Delsarte–Yudin bounds for 79 particles on the sphere S² with the flat-topped repulsion exp(−(r/0.8)⁴)

N = 79 classical particles lie on the unit sphere in ℝ³, and r is the chord between two. The energy E sums exp(−(r/0.8)⁴) over all 3081 pairs, and E₀ is its minimum. Particles may coincide.

Bounds are rounded outwards (lower ones down, upper ones up). Gaps and the slack on the trial come from the printed bounds, and shares of the slack are rounded so that they add up.

Write exp(−(r/0.8)⁴) as f(t), with t = x·y = 1 − r²/2. The zonal polynomials of S² are P₁ = t, P₂ = (3t² − 1)/2, P₃ = (5t³ − 3t)/2, P₄ = (35t⁴ − 30t² + 3)/8, P₅ = (63t⁵ − 70t³ + 15t)/8, … By the addition theorem, each structure factor S_k = 1 + (2/79) Σ_pairs P_k(t) is a sum of squares. For h = Σ c_k P_k,
E = 3120.5 c₀ − 39.5 h(1) + Σ_pairs (f − h) + 39.5 Σ_(k≥1) c_k S_k,
so E₀ ≥ 3120.5 c₀ − 39.5 h(1) if h ≤ f and c₁, c₂, … ≥ 0. Numerically f = 0.142 + 0.349 P₁ + 0.379 P₂ + 0.253 P₃ + 0.0733 P₄ − 0.0536 P₅ − 0.0891 P₆ − 0.0603 P₇ + … The negative P₅ term rules out h = f.

Linear programs find h, and interval arithmetic proves h ≤ f. The dual optimum (uncertified) gives a particle w partners at each contact point t, and its first negative S_k shows the least degree worth trying next.
degree | t (w) with w ≥ 0.01 | f(t) | lower bound | next S_k ≤ −0.002 (k ≤ 30) | seconds
1 | −0.013 (78) | 4×10⁻⁵ | 0.1 | S₂ = −38 | 0.05
2 | −1 (19.5), 0.316 (58.5) | <10⁻¹², 0.01 | 23 | S₃ = −42 | 0.03
3 | −0.594 (38), 0.52 (38.5), 1 (1.5) | 2×10⁻¹¹, 0.105, 1 | 220.9 | S₄ = −25 | 0.03
4 | −1 (6.6), −0.443 (33.1), 0.451 (32.8), 1 (5.5) | <10⁻¹², 1×10⁻⁹, 0.053, 1 | 286.28 | S₅ = −0.66 | 0.05
5 | −1 (6.6), −0.447 (32.9), 0.447 (32.9), 1 (5.6) | <10⁻¹², 1×10⁻⁹, 0.05, 1 | 286.31 | – | 0.06

The best of 300 descents puts the particles on 12 sites, to within r = 0.02: 7 sites holding 7 and 5 sites holding 6. Between sites t runs from −1 to 0.463. Its S_k start 0.025, 0.0077, 0.063, 0.021, 0.19, 35, 0.034. Its verified energy gives 286.31 ≤ E₀ ≤ 287.49. Random positions average 436.9, so the correlation energy (the amount that the upper bound saves) is 149.4. Relative to the correlation energy, the gap is 192% at degree 1, 177% at 2, 45% at 3, 0.81% at 4 and 0.79% at 5.

A short certificate is exactly
h = 0.10437 + 0.2783 P₁ + 0.3146 P₂ + 0.2217 P₃ + 0.081 P₄,
with h ≤ f proved on 17 subintervals. It has h(1) = 0.99997 against f(1) = 1, so E₀ ≥ 286.18. Its slack on the trial is 1.31. From unrounded values, the S_k supply 76.2% of that, including S₁ (20.9%), S₂ (7.4%), S₃ (42.6%) and S₄ (5.3%). The table shares out the rest, assigning the trial's pairs to the nearest local minimum of f − h.
t | P₁, P₂, P₃, P₄ | f | h | pairs | share of slack
−1 | −1, 1, −1, 1 | <10⁻¹² | −0.00003 | 259 | 1.6%
−0.444 | −0.444, −0.204, 0.447, −0.194 | 1×10⁻⁹ | −0.00006 | 1300 | 9.5%
0.451 | 0.451, −0.195, −0.447, −0.207 | 0.05269 | 0.05268 | 1300 | 12.2%
1 | 1, 1, 1, 1 | 1.00000 | 0.99997 | 222 | 0.5%

The same h gives E₀ ≥ 0.052185N² − 0.499985N for every N.
N | lower | trial's sites × occupancy | upper
77 | 270.90 | 5×7 + 7×6 | 272.17
78 | 278.49 | 6×7 + 6×6 | 279.89
79 | 286.18 | 7×7 + 5×6 | 287.49
80 | 293.98 | 1×8 + 6×7 + 5×6 | 296.01
81 | 301.88 | 9×7 + 3×6 | 302.91

Must particles come close? If all pairs have r ≥ r₀, h ≤ f is only needed there, and degree 30 gives E ≥ 286.63 for r₀ = 0.02 and E ≥ 288.32 for r₀ = 0.05. The last exceeds the upper bound, so every ground state has a pair with r < 0.05.